Raising a lower bound with dressed operators: one Cl–O σ bond and two lone pairs of the molecule CH₃ClO₂ (SMILES OCOCl)

The molecule CH₃ClO₂ (SMILES OCOCl, with its heavy atoms numbered from the left). Bond lengths in Å: O3–Cl 1.71. We keep 6 electrons in 4 atom-centred combinations of RHF/6-31G orbitals, and freeze the other 36. They are 1 = sp(O3), 2 = sp(O3→Cl), 3 = p(Cl→O3), 4 = p(O3).

Let a_p and b_p remove an up and a down electron from orbital p, and E_pq = a_p†a_q + b_p†b_q. Then H = Σ h_pq E_pq + ½ Σ (pq|rs) (E_pq E_rs − δ_qr E_ps) is defined by these rounded integrals, with h_pq = h_qp and (pq|rs) = (qp|rs) = (rs|pq). Any others are set to zero. That can drop small repulsion integrals, apart from their mean field, which we add to h. With that and the rounding, this H is only a model of the active space. Energies are in millihartree.
h11 = −4194, h22 = −4056, h33 = −2293, h44 = −3790, h12 = −230, h13 = −155, h23 = −268
(11|11) = 907, (11|22) = 748, (11|33) = 323, (11|44) = 730, (22|22) = 903, (22|33) = 398, (22|44) = 739, (33|33) = 592, (33|44) = 336, (44|44) = 775
(12|12) = 95, (13|13) = 4, (14|14) = 108, (23|23) = 12, (24|24) = 50, (34|34) = 3
(11|12) = −6, (11|13) = 22, (11|23) = −16, (22|12) = 61, (22|13) = 12, (22|23) = −4, (33|12) = 44, (33|13) = −17, (33|23) = 21, (44|12) = 18, (44|13) = 15, (44|23) = −9
(12|13) = −8, (12|23) = 10, (14|24) = 26, (14|34) = 5

E₀ is the lowest energy of this finite-basis H for 6 electrons with total spin 0. ⟨H⟩ is linear in the moments γ_pq = ⟨E_pq⟩ and Γ(pq|rs) = ⟨E_pq E_rs⟩ − δ_qr γ_ps, the spin-free one- and two-electron reduced density matrices (RDMs). As H is real, we can take the state to be real, with γ_pq = γ_qp and Γ(pq|rs) = Γ(rs|pq) = Γ(qp|sr). Minimizing ⟨H⟩ over all values of the moments that meet a chosen set of necessary conditions is a semidefinite program, and gives a lower bound (the variational 2-RDM method, or bootstrap).

Our operators are the excitations E_pq, the triplet excitations M_pq = √6 b_p†a_q, the singlet pairs S_pq = b_q a_p + b_p a_q, the triplet pairs T_pq = √6 a_q a_p, the hole pairs S† and T†, and c_p = √2 a_p and c†. The square roots only clear fractions. Averaging a state over all directions of its spin leaves γ and Γ unchanged, so we always do so, for trial states too. Then γ and Γ determine the averages of our operators' products. Normal ordering gives
⟨E_pq†E_rs⟩ = δ_pr γ_qs + Γ(qp|rs)
⟨S_pq†S_rs⟩ = Γ(pr|qs) + Γ(ps|qr)
⟨T_pq†T_rs⟩ = Γ(pr|qs) − Γ(ps|qr)
⟨c_p†c_q⟩ = γ_pq
For holes, replace γ_pq by 2δ_pq − γ_pq, and add 2δ_pq w_rs + 2δ_rs w_pq − δ_ps w_rq − δ_rq w_ps to each Γ(pq|rs), where w = δ − γ.

The N-representability conditions that we impose are:
- Sum rules, two for the number of electrons and one for the total spin: Σ γ_pp = 6, Σ_r Γ(pq|rr) = 5γ_pq and Σ_r Γ(pr|rq) = −γ_pq.
- Box bounds: 0 ≤ γ_pp ≤ 2, 0 ≤ Γ(pp|qq) ≤ 4, and any other γ is within ±1 and Γ within ±2.
- ⟨A†A⟩ ≥ 0 for each single operator A above.
- The square O†O has ⟨O†O⟩ ≥ 0 for every real combination O of the operators in a chosen basis, so that their moment matrix ⟨A†B⟩ is positive semidefinite. It has a block for each type of operator, and the constant 1 counts as type E. Complete blocks give the P (S, T), Q (S†, T†) and G (E, M) conditions. With only two holes, Q alone would already be exact.

This H is small enough to diagonalize, so we do that first. To make a trial state, we take the main kets of the exact lowest state, and optimize and round their amplitudes. This trial state, which we don't normalize, gives an upper bound. In its kets, pq creates the singlet pair a_p†b_q† + a_q†b_p†, and pp creates a_p†b_p†.
ψ = 200|11 23 44⟩ + 172|11 22 44⟩ + 127|11 33 44⟩ − 12|22 33 44⟩ − 9|13 22 44⟩ − 7|11 22 33⟩ − 6|12 33 44⟩
Its energy is U ≈ −13844.708, and its correlation energy, counted from the determinant of its most occupied natural orbitals, is 29. The orbitals hold 2.00, 1.11, 0.90 and 2.00 electrons, each rounded separately. By the gap we mean U minus the lower bound, and by a gain or loss a rise or fall of the lower bound. We also solve with complete blocks beforehand, and use that bound and E₀ to judge our progress and decide when to stop.

We start with these operators in the basis:
Complete blocks: S, T
The bound is then −14728.

The solver's cost grows with the size of the moment matrix, so here we add dressed operators: fixed combinations of up to 5 terms, each of which takes only one row. To find candidates, we take the matrix that each block would have if it were complete, as 1 − θ times its value at the minimizer plus θ times its value in ψ. We search it for small submatrices with a negative eigenvalue, and round the lowest eigenvectors of the most promising. There are three ways to use each: imposing only its own square, adding it to the basis as one operator, so that it can mix with the others in its block, and adding each of its terms separately. Each way includes the one before. At each step we try each candidate as one operator, and keep the one that gains most. Afterwards we compare the three ways for the winner and a random sample of the others. Choices are made before rounding, and ties or very near ties are broken arbitrarily. Gains, losses and computed bounds follow from the rounded gaps, so a very small gain or loss shows as zero. Moments, matrix entries, weights and other diagnostics are each rounded from unrounded values, so they can disagree in the last digits, or show as zero when small. Numbers are computed in floating point unless they are called proved. Proved bounds are rounded outwards, and the windows between them come from the printed numbers, as do percentages. By the minimizer we mean the optimal moments, taken near their analytic centre if they aren't unique.

The dual solution is a certificate: it writes ⟨H⟩ as the bound plus nonnegative terms, such as weighted squares. A term's slack is its value in ψ, so the slacks add up to the gap and show where the bound, or ψ, falls short. In a tight certificate, an operator's square can therefore have a large weight only if the operator nearly annihilates ψ. A certificate's split into squares isn't unique, so squares that we quote in different places can come from different splits.

Step 1. The gap is 883. We try 15 candidates, and show 5.
The off-diagonal moments that lower the minimizer's energy most, relative to ψ, are γ13 = 0.87 (0.00 in ψ; coefficient −310 in ⟨H⟩, counting every term with this moment), γ12 = 0.39 (0.02 in ψ; coefficient −460 in ⟨H⟩), Γ(14|14) = −1.48 (0.00 in ψ; coefficient 108 in ⟨H⟩) and Γ(12|12) = −1.05 (−0.02 in ψ; coefficient 95 in ⟨H⟩).
The minimizer has γ13 = 0.87 (0.00 in ψ; coefficient −310 in ⟨H⟩), γ12 = 0.39 (0.02 in ψ; coefficient −460 in ⟨H⟩), γ11 = 2, γ22 = 1.40, γ23 = 0.85 and γ33 = 1.02. For O = c1† + 0.8 c3† + 0.7 c2†,
⟨O†O⟩ = [2 − γ11] + 0.64[2 − γ33] + 0.49[2 − γ22] − 1.6γ13 − 1.4γ12 − 1.12γ23 = 0.00 + 0.63 + 0.29 − 1.39 − 0.55 − 0.95 = −1.97, against 0.07 in ψ.
θ | O | ⟨O†O⟩ | in ψ | gain from its square | as one operator | as separate terms
0 | E12 − 0.9 E44 + 0.8 E21 + 0.5 E32 + 0.5 E33 | −10 | 1.8 | 143 | 143 | 194
0 | E14 + 0.8 E24 + 0.8 E41 | −5.6 | 0.55 | 185 | 185 | 267
0 | M14 − 0.9 M41 + 0.7 M24 + 0.7 M34 | −21 | 0.1 | 202 | 202 | 270
0 | S12† + S44† | −3.6 | <0.01 | 112 | 112 | 113
0 | c1† + 0.8 c3† + 0.7 c2† | −2.0 | 0.07 | 277 | 277 | 286
We keep c1† + 0.8 c3† + 0.7 c2†. The operator c2† + 0.9 c3† puts an electron into the bonding combination of sp(O3→Cl) and p(Cl→O3), φ2 + 0.9φ3 (where φ_p is orbital p), which already holds 1.96 electrons. So its square averages to only 0.080 in ψ, against 0.89 for c2† alone.

Step 2. The gap is 606. We try 15 candidates, and show 6.
Terms with most slack, taking at most one from each block: the square of S11 + 0.79 S44 + 0.51 S22 − 0.22 S12 + … with weight 43 has 284.
Off the diagonal, the energy is lowered most by Γ(14|14) = −1.55 (0.00 in ψ; coefficient 108 in ⟨H⟩), Γ(12|33) = −1.55 (0.01 in ψ; coefficient 88 in ⟨H⟩) and Γ(12|12) = −1.26 (−0.02 in ψ; coefficient 95 in ⟨H⟩).
The minimizer has γ22 = 1.39 (1.11 in ψ), γ23 = 0.845 and γ33 = 1.02. For O = c2† + 0.8 c3†,
⟨O†O⟩ = [2 − γ22] + 0.64[2 − γ33] − 1.6γ23 = 0.610 + 0.627 − 1.352 = −0.115, against 0.082 in ψ.
θ | O | ⟨O†O⟩ | in ψ | gain from its square | as one operator | as separate terms
0 | E12 + 0.9 E21 + 0.8 E33 | −5.8 | 1.4 | 62 | 62 | 99
0.7 | E14 + 0.9 E41 + 0.7 E42 | −4.5 | 0.01 | 121 | 121 | 128
0 | S11† + 0.7 S44† − 0.4 S12† | −5.5 | 0.01 | 206 | 206 | 305
0 | T13† + T23† | −2.7 | 0 | 55 | 55 | 55
0 | T23† + 0.8 T13† + 0.5 T12† | −2.8 | 0 | 41 | 41 | 85
0 | c2† + 0.8 c3† | −0.12 | 0.082 | 5 | 5 | 9
We keep S11† + 0.7 S44† − 0.4 S12†. Since S12† puts an electron into the nearly full sp(O3), it nearly annihilates ψ, and its square averages to only 0.0011 there.

Step 3. The gap is 400. We try 16 candidates, and show 5.
Slack in each block or other part of the certificate, leaving out any that rounds to zero: box bounds 7, single operators 29, S 299, T 51, c† 14.
Terms with most slack: the square of S12 + 0.88 S44 + 0.8 S22 + 0.62 S33 + … with weight 23 has 138; the square of T34 − 0.71 T24 + 0.31 T14 with weight 39 has 34.
Off the diagonal, the energy is lowered most by Γ(12|12) = −1.50 (−0.02 in ψ; coefficient 95 in ⟨H⟩), Γ(12|33) = −1.49 (0.01 in ψ; coefficient 88 in ⟨H⟩) and Γ(12|22) = −0.51 (0.03 in ψ; coefficient 122 in ⟨H⟩).
The minimizer has γ22 = 1.54 (1.11 in ψ), γ23 = 0.78 and γ33 = 1.02. For O = c2† + 0.7 c3†,
⟨O†O⟩ = [2 − γ22] + 0.49[2 − γ33] − 1.4γ23 = 0.460 + 0.480 − 1.092 = −0.152, against 0.11 in ψ.
θ | O | ⟨O†O⟩ | in ψ | gain from its square | as one operator | as separate terms
0 | E12 + 0.9 E21 + 0.8 E33 | −6.2 | 1.4 | 23 | 23 | 71
0.7 | E12 + 0.9 E33 − 0.7 E11 + 0.7 E21 + 0.6 E23 | −11 | 0.4 | 50 | 50 | 125
0.7 | S11† + 0.8 S22† | −4.7 | 0.25 | 90 | 104 | 122
0 | T13† + T23† | −3.1 | 0 | 45 | 45 | 45
0 | c2† + 0.7 c3† | −0.15 | 0.11 | 5 | 9 | 12
We keep S11† + 0.8 S22†. Since S11† puts an electron into the nearly full sp(O3), it nearly annihilates ψ, and its square averages to only 0.0046 there.

Step 4. The gap is 295.9. We try 13 candidates, and show 6.
Slack by part: box bounds 7, single operators 40, S 184, S† 4, T 48, c† 13.
Terms with most slack: the square of S12 + 0.59 S44 + 0.32 S22 + 0.2 S33 + … with weight 39 has 117; the square of S33† with weight 43 has 40; the square of T34 − 0.89 T24 + 0.44 T14 with weight 25 has 34.
Off the diagonal, the energy is lowered most by Γ(12|33) = −1.14 (0.01 in ψ; coefficient 88 in ⟨H⟩), Γ(14|24) = −0.87 (0.00 in ψ; coefficient 52 in ⟨H⟩), Γ(12|22) = −0.32 (0.03 in ψ; coefficient 122 in ⟨H⟩) and Γ(14|42) = −0.44 (−0.02 in ψ; coefficient 52 in ⟨H⟩).
The minimizer has Γ(12|33) = −1.14 (0.01 in ψ; coefficient 88 in ⟨H⟩), Γ(12|44) = 1.10 (0.04 in ψ; coefficient 36 in ⟨H⟩), γ22 = 1.28, γ33 = 1.01, γ44 = 1.71, Γ(12|21) = −1.28, Γ(33|33) = 0.02, Γ(33|44) = 1.73 and Γ(44|44) = 1.42. For O = E12 + 0.8 E33 − 0.5 E44,
⟨O†O⟩ = [γ22 + Γ(12|21)] + 0.64[γ33 + Γ(33|33)] + 0.25[γ44 + Γ(44|44)] + 1.6Γ(12|33) − Γ(12|44) − 0.8Γ(33|44) = 0.00 + 0.66 + 0.78 − 1.82 − 1.10 − 1.38 = −2.86, against 0.29 in ψ.
θ | O | ⟨O†O⟩ | in ψ | gain from its square | as one operator | as separate terms
0 | E33 + 0.9 E12 + 0.8 E21 − 0.8 E44 + 0.6 E23 | −8.3 | 0.53 | 23.8 | 23.8 | 40.4
0 | E12 + 0.8 E33 − 0.5 E44 | −2.9 | 0.29 | 24.5 | 24.5 | 24.9
0.7 | E12 + E33 − 0.8 E44 + 0.6 E23 + 0.5 E21 | −7.6 | 0.21 | 26.8 | 26.8 | 40.4
0 | M14 − M43 | −4.7 | 0.01 | 20.0 | 20.0 | 20.1
0.7 | M24 − M41 + 0.8 M34 + 0.6 M14 | −12 | 0.2 | 25.4 | 25.4 | 73.9
0 | S12† + S44† | −3.5 | <0.01 | 44.8 | 105.7 | 106.0
We keep S12† + S44†.

Step 5. The gap is 190.2. We try 16 candidates, and show 5.
Terms with most slack: the square of S33† with weight 61 has 57; the square of S33 − 0.15 S13 − 0.04 S12 + … with weight 87 has 48.
Off the diagonal, the energy is lowered most by Γ(12|33) = −1.15 (0.01 in ψ; coefficient 88 in ⟨H⟩), γ13 = 0.07 (0.00 in ψ; coefficient −310 in ⟨H⟩), Γ(12|21) = −1.32 (−1.10 in ψ; coefficient 95 in ⟨H⟩) and Γ(23|33) = −0.07 (0.40 in ψ; coefficient 42 in ⟨H⟩).
The minimizer has Γ(23|33) = −0.07 (0.40 in ψ; coefficient 42 in ⟨H⟩) and Γ(12|13) = 0.51 (0.04 in ψ; coefficient −16 in ⟨H⟩). For A = S33†, B = S23† and C = S11†,
⟨A†A⟩ = 4 − 4γ33 + 2Γ(33|33) = 0
⟨A†B⟩ = −2γ23 + 2Γ(23|33) = −1.80, ⟨B†B⟩ = 2 − γ22 − γ33 + Γ(22|33) + Γ(23|32) = 1.32
⟨A†C⟩ = 2Γ(13|13) = −0.11, ⟨B†C⟩ = 2Γ(12|13) = 1.03, ⟨C†C⟩ = 4 − 4γ11 + 2Γ(11|11) = 0
So O = A + 0.8B − 0.5C has ⟨O†O⟩ = −2.7, against 0.01 in ψ.
θ | O | ⟨O†O⟩ | in ψ | gain from its square | as one operator | as separate terms
0.7 | E12 + E33 − 0.8 E44 + 0.6 E23 + 0.5 E21 | −7.3 | 0.21 | 18.7 | 18.7 | 28.8
0 | S33† + 0.8 S23† − 0.5 S11† | −2.7 | 0.01 | 21.7 | 64.6 | 96.7
0.7 | S33† + 0.9 S23† − 0.5 S11† | −3.0 | <0.01 | 21.0 | 59.3 | 96.7
0 | T14† − T24† | −2.9 | 0 | 56.1 | 56.1 | 56.1
0 | c2† + 0.8 c3† | −0.020 | 0.082 | 0.1 | 1.0 | 4.1
We keep S33† + 0.8 S23† − 0.5 S11†. The operator S23† + 0.9 S33† puts an electron into the bonding combination of sp(O3→Cl) and p(Cl→O3), φ2 + 0.9φ3, which already holds 1.96 electrons. So its square averages to only 0.065 in ψ, against 1.3 for S23† alone.

Step 6. The gap is 125.6. We try 13 candidates, and show 5.
The minimizer has Γ(12|23) = −0.88 (−0.02 in ψ; coefficient 20 in ⟨H⟩) and Γ(13|22) = 0.80 (−0.03 in ψ; coefficient 24 in ⟨H⟩). For A = T12† and B = T23†,
⟨A†A⟩ = 6 − 3γ11 − 3γ22 + Γ(11|22) − Γ(12|21) = 0
⟨A†B⟩ = 3γ13 + Γ(12|23) − Γ(13|22) = −1.62, ⟨B†B⟩ = 6 − 3γ22 − 3γ33 + Γ(22|33) − Γ(23|32) = 0
So O = A + B has ⟨O†O⟩ = −3.2, against 0 in ψ.
θ | O | ⟨O†O⟩ | in ψ | gain from its square | as one operator | as separate terms
0 | E41 + 0.9 E42 − 0.7 E43 | −3.2 | <0.01 | 29.4 | 29.4 | 33.2
0 | E41 + E42 | −2.0 | <0.01 | 18.4 | 18.4 | 18.4
0 | T13† + T23† | −3.4 | 0 | 64.3 | 64.3 | 64.3
0 | T23† + 0.6 T13† + 0.5 T12† | −3.1 | 0 | 51.4 | 51.4 | 82.4
0 | T12† + T23† | −3.2 | 0 | 32.7 | 32.7 | 32.7
We keep T13† + T23†.

Step 7. The gap is 61.3. We try 18 candidates, and show 6.
Terms with most slack: the square of S22 − 0.93 S13 + 0.91 S33 − 0.72 S23 + … with weight 9.1 has 14; the square of S22† + 0.86 S12† + 0.84 S33† + 0.67 S23† + … with weight 25 has 14; the square of c1† + 0.8 c3† + 0.7 c2† with weight 131 has 9.
Off the diagonal, the energy is lowered most by Γ(13|44) = −0.87 (−0.01 in ψ; coefficient 30 in ⟨H⟩), Γ(14|42) = −0.44 (−0.02 in ψ; coefficient 52 in ⟨H⟩), Γ(14|14) = −0.18 (0.00 in ψ; coefficient 108 in ⟨H⟩) and Γ(12|44) = −0.38 (0.04 in ψ; coefficient 36 in ⟨H⟩).
The minimizer has γ33 = 1.12 (0.90 in ψ), γ22 = 1.22 (1.11 in ψ) and γ23 = 0.95. For O = c2† + 0.9 c3†,
⟨O†O⟩ = [2 − γ22] + 0.81[2 − γ33] − 1.8γ23 = 0.78 + 0.71 − 1.71 = −0.22, against 0.080 in ψ.
θ | O | ⟨O†O⟩ | in ψ | gain from its square | as one operator | as separate terms
0.7 | E13 + 0.8 E12 − 0.6 E33 − 0.5 E23 + 0.5 E44 | −2.9 | 0.05 | 7.7 | 7.7 | 16.8
0 | M14 − 0.8 M43 | −2.1 | 0.01 | 3.6 | 3.6 | 5.1
0 | M23 + 0.5 M33 | −1.0 | 0.04 | 19.4 | 19.4 | 20.7
0 | M23 + 0.9 M32 | −1.6 | 0.04 | 20.9 | 20.9 | 25.8
0 | S13† + 0.8 S44† − 0.7 S22† | −2.6 | 0.23 | 10.1 | 18.2 | 31.0
0 | c2† + 0.9 c3† | −0.22 | 0.080 | 13.6 | 17.4 | 19.1
We keep M23 + 0.9 M32. To see why M23 and M32 go together, note that M23|11 33 44⟩ = −M32|11 22 44⟩. These kets have amplitudes 127 and 172 in ψ, so they cancel in M23 + 0.74 M32. Its square averages to 0.0038 in ψ, against 0.77 for M23 alone.

Step 8. The gap is 40.4. We try 13 candidates, and show 5.
Slack by part: single operators 0.7, M 0.9, S 9.4, S† 16.1, T 5.0, c† 8.3.
Off the diagonal, the energy is lowered most by γ12 = 0.10 (0.02 in ψ; coefficient −460 in ⟨H⟩), Γ(12|21) = −1.28 (−1.10 in ψ; coefficient 95 in ⟨H⟩), γ23 = 0.963 (0.947 in ψ; coefficient −536 in ⟨H⟩) and Γ(14|42) = −0.15 (−0.02 in ψ; coefficient 52 in ⟨H⟩).
The minimizer has γ22 = 1.278 (1.11 in ψ), γ23 = 0.963 and γ33 = 0.80. For O = c2† + 0.8 c3†,
⟨O†O⟩ = [2 − γ22] + 0.64[2 − γ33] − 1.6γ23 = 0.722 + 0.768 − 1.541 = −0.051, against 0.082 in ψ.
θ | O | ⟨O†O⟩ | in ψ | gain from its square | as one operator | as separate terms
0 | E12 − 0.9 E33 + 0.7 E22 − 0.7 E23 + 0.5 E32 | −0.66 | 0.045 | 3.2 | 3.2 | 13.1
0 | S13† + 0.9 S44† | −0.68 | <0.001 | 1.0 | 4.3 | 14.3
0 | S23† + S33† | −0.22 | 0.025 | 4.7 | 11.8 | 20.9
0 | c2† + 0.8 c3† | −0.051 | 0.082 | 1.0 | 4.9 | 8.7
0 | c2† + 0.9 c1† + 0.7 c3† | −0.14 | 0.082 | 4.3 | 8.6 | 8.7
We keep S23† + S33†. The operator S33† + 1.1 S23† puts an electron into the bonding combination of p(Cl→O3) and sp(O3→Cl), φ3 + 1.1φ2, which already holds 1.96 electrons. So its square averages to only 0.073 in ψ, against 0.94 for S33† alone.

Step 9. The gap is 28.58. We try 16 candidates, and show 6.
Slack by part: box bounds 0.1, single operators 0.7, M 1.0, S 13.4, S† 1.9, T 3.1, c† 8.4.
Terms with most slack: the square of c1† + 0.8 c3† + 0.7 c2† with weight 123 has 8; the square of S33 − 0.55 S13 + 0.43 S12 − 0.4 S23 + … with weight 59 has 8; the square of S12† + 0.64 S23† + 0.58 S22† + 0.56 S33† + … with weight 31 has 1.9.
The minimizer has Γ(14|34) = −0.31 (0.00 in ψ; coefficient 10 in ⟨H⟩), γ11 = 2, γ33 = 0.83, γ44 = 1.89, Γ(11|33) = 1.67, Γ(13|31) = −0.83 and Γ(44|44) = 1.89. For O = S13† + 0.8 S44†,
⟨O†O⟩ = [2 − γ11 − γ33 + Γ(11|33) + Γ(13|31)] + 0.64[4 − 4γ44 + 2Γ(44|44)] + 3.2Γ(14|34) = 0.01 + 0.14 − 0.99 = −0.84, against less than 0.001 in ψ.
θ | O | ⟨O†O⟩ | in ψ | gain from its square | as one operator | as separate terms
0.7 | E14 + 0.6 E24 + 0.6 E43 + 0.5 E34 + 0.5 E41 | −1.1 | 0.02 | 4.44 | 4.44 | 10.91
0 | M14 − 0.8 M43 | −1.3 | 0.01 | 1.77 | 1.77 | 2.30
0 | S13† + 0.8 S44† | −0.84 | <0.001 | 1.77 | 7.52 | 17.79
0.7 | S13† − 0.7 S22† + 0.7 S44† − 0.4 S23† | −1.8 | <0.01 | 5.10 | 6.81 | 17.79
0 | T12† − 0.8 T13† + 0.6 T23† | −0.18 | 0 | 0.14 | 0.19 | 0.19
0.7 | c1† + 0.5 c2† + 0.34 c3† | −0.11 | 0.017 | 9.72 | 12.62 | 12.67
We keep c1† + 0.5 c2† + 0.34 c3†. The operator c3† + 1.1 c2† puts an electron into the bonding combination of p(Cl→O3) and sp(O3→Cl), φ3 + 1.1φ2, which already holds 1.96 electrons. So its square averages to only 0.10 in ψ, against 1.1 for c3† alone.

Step 10. The gap is 15.96. We try 12 candidates, and show 5.
Slack by part: single operators 0.5, M 1.1, S 9.2, S† 1.1, T 1.9, c† 2.2.
The minimizer has Γ(14|34) = −0.31 (0.00 in ψ; coefficient 10 in ⟨H⟩), γ33 = 0.88, γ44 = 1.88, Γ(14|41) = −1.88 and Γ(34|43) = −0.76. For O = E14 + 0.8 E43,
⟨O†O⟩ = [γ44 + Γ(14|41)] + 0.64[γ33 + Γ(34|43)] + 1.6Γ(14|34) = 0.00 + 0.08 − 0.50 = −0.42, against 0.003 in ψ.
θ | O | ⟨O†O⟩ | in ψ | gain from its square | as one operator | as separate terms
0 | E14 + 0.8 E43 | −0.42 | 0.003 | 1.79 | 1.79 | 2.20
0 | M14 − 0.7 M24 − 0.7 M43 − 0.6 M34 + 0.5 M41 | −3.2 | 0.16 | 3.00 | 3.00 | 4.74
0 | S13† + 0.8 S44† | −0.85 | <0.001 | 1.79 | 8.54 | 11.19
0 | c2† + 0.8 c3† | −0.020 | 0.082 | 0.04 | 0.05 | 0.05
0 | c2† + 0.8 c3† − 0.4 c1† | −0.024 | 0.094 | 0.04 | 0.05 | 0.05
We keep S13† + 0.8 S44†.

Step 11. The gap is 7.42. We try 16 candidates, and show 6.
Terms with most slack: the square of c1† + 0.56 c2† + 0.47 c3† with weight 208 has 2.6; the square of S33 − 0.68 S23 + 0.14 S22 − 0.06 S13 + … with weight 139 has 1.8.
The minimizer has Γ(13|22) = 0.19 (−0.03 in ψ; coefficient 24 in ⟨H⟩) and Γ(13|44) = −0.12 (−0.01 in ψ; coefficient 30 in ⟨H⟩). For A = E13, B = E22, C = E44 and D = E32,
⟨A†A⟩ = γ33 + Γ(13|31) = 0
⟨A†B⟩ = Γ(13|22) = 0.19, ⟨B†B⟩ = γ22 + Γ(22|22) = 1.75
⟨A†C⟩ = Γ(13|44) = −0.12, ⟨B†C⟩ = Γ(22|44) = 2.28, ⟨C†C⟩ = γ44 + Γ(44|44) = 3.88
⟨A†D⟩ = Γ(13|23) = 0.01, ⟨B†D⟩ = Γ(22|23) = 0.57, ⟨C†D⟩ = Γ(23|44) = 1.89, ⟨D†D⟩ = γ22 + Γ(23|32) = 1.78
So O = A − 0.6B + 0.5C − 0.3D has ⟨O†O⟩ = −0.32, against 0.044 in ψ.
θ | O | ⟨O†O⟩ | in ψ | gain from its square | as one operator | as separate terms
0 | E13 − 0.4 E22 + 0.3 E44 | −0.14 | 0.10 | 0.53 | 0.53 | 0.99
0.7 | E41 − E43 | −0.17 | 0.002 | 1.07 | 1.07 | 1.07
0 | E13 − 0.6 E22 + 0.5 E44 − 0.3 E32 | −0.32 | 0.044 | 1.34 | 1.34 | 1.42
0 | S22† − 0.6 S11† + 0.6 S23† − 0.2 S44† | −0.20 | 0.008 | 0.47 | 2.65 | 2.65
0 | S22† + 0.5 S23† | −0.11 | 0.023 | 0.68 | 2.65 | 2.65
0 | c1† + 0.2 c2† + 0.2 c3† | −0.0020 | 0.0026 | 0.04 | 0.07 | 0.07
We keep S22† − 0.6 S11† + 0.6 S23† − 0.2 S44†. The operator S23† + 1.1 S22† puts an electron into the bonding combination of p(Cl→O3) and sp(O3→Cl), φ3 + 1.1φ2, which already holds 1.96 electrons. So its square averages to only 0.12 in ψ, against 1.3 for S23† alone.

With 11 dressed operators, the bound is −13849.48 and the gap is 4.77. We stop here to keep the program small. The operators' squares alone would leave a gap of 132.7, and their separate terms (14 operators) would leave 3.14.
For comparison, a greedy search with up to 11 plain operators picks these, with the gap after each: T13† and T23† → 645; S11†, S22† and S44† → 376; S12† → 272.9; T12† → 199.1; S23† and S33† → 93.7; E14 and E24 → 53.8.

Completing every block, which gives all of P, Q and G, would leave a gap of 0.008. Adding the T1 and T2 conditions as well, ⟨O†O + OO†⟩ ≥ 0 for every cubic O, would leave 0.008.

The sum-of-squares certificate for the conditions that we chose, rounded to rational numbers and verified in exact arithmetic, proves E₀ ≥ −13849.48. These are some of its main squares:
weight | operator | slack
134 | S12† − 0.37 S33† + 0.37 S22† + 0.29 S13† + … | 0.23
78 | S23 − 0.8 S33 − 0.63 S22 − 0.05 S11 + … | 0.92
75 | S33† + 0.95 S23† + 0.52 S11† + 0.31 S22† + … | 0.43
24 | S33 − 0.74 S22 − 0.52 S13 + 0.45 S12 + … | 0.27
21 | T23 − 0.2 T13 + 0.19 T12 | 0.19
1.4 | T34 − 0.9 T24 + … | 0.38

With the trial state, we have proved −13849.48 ≤ E₀ ≤ −13844.70, a window of 4.78, or 16% of ψ's correlation energy. Our earlier diagonalization gave E₀ ≈ −13844.72, so the lower bound is off by 4.76 and the upper by 0.02.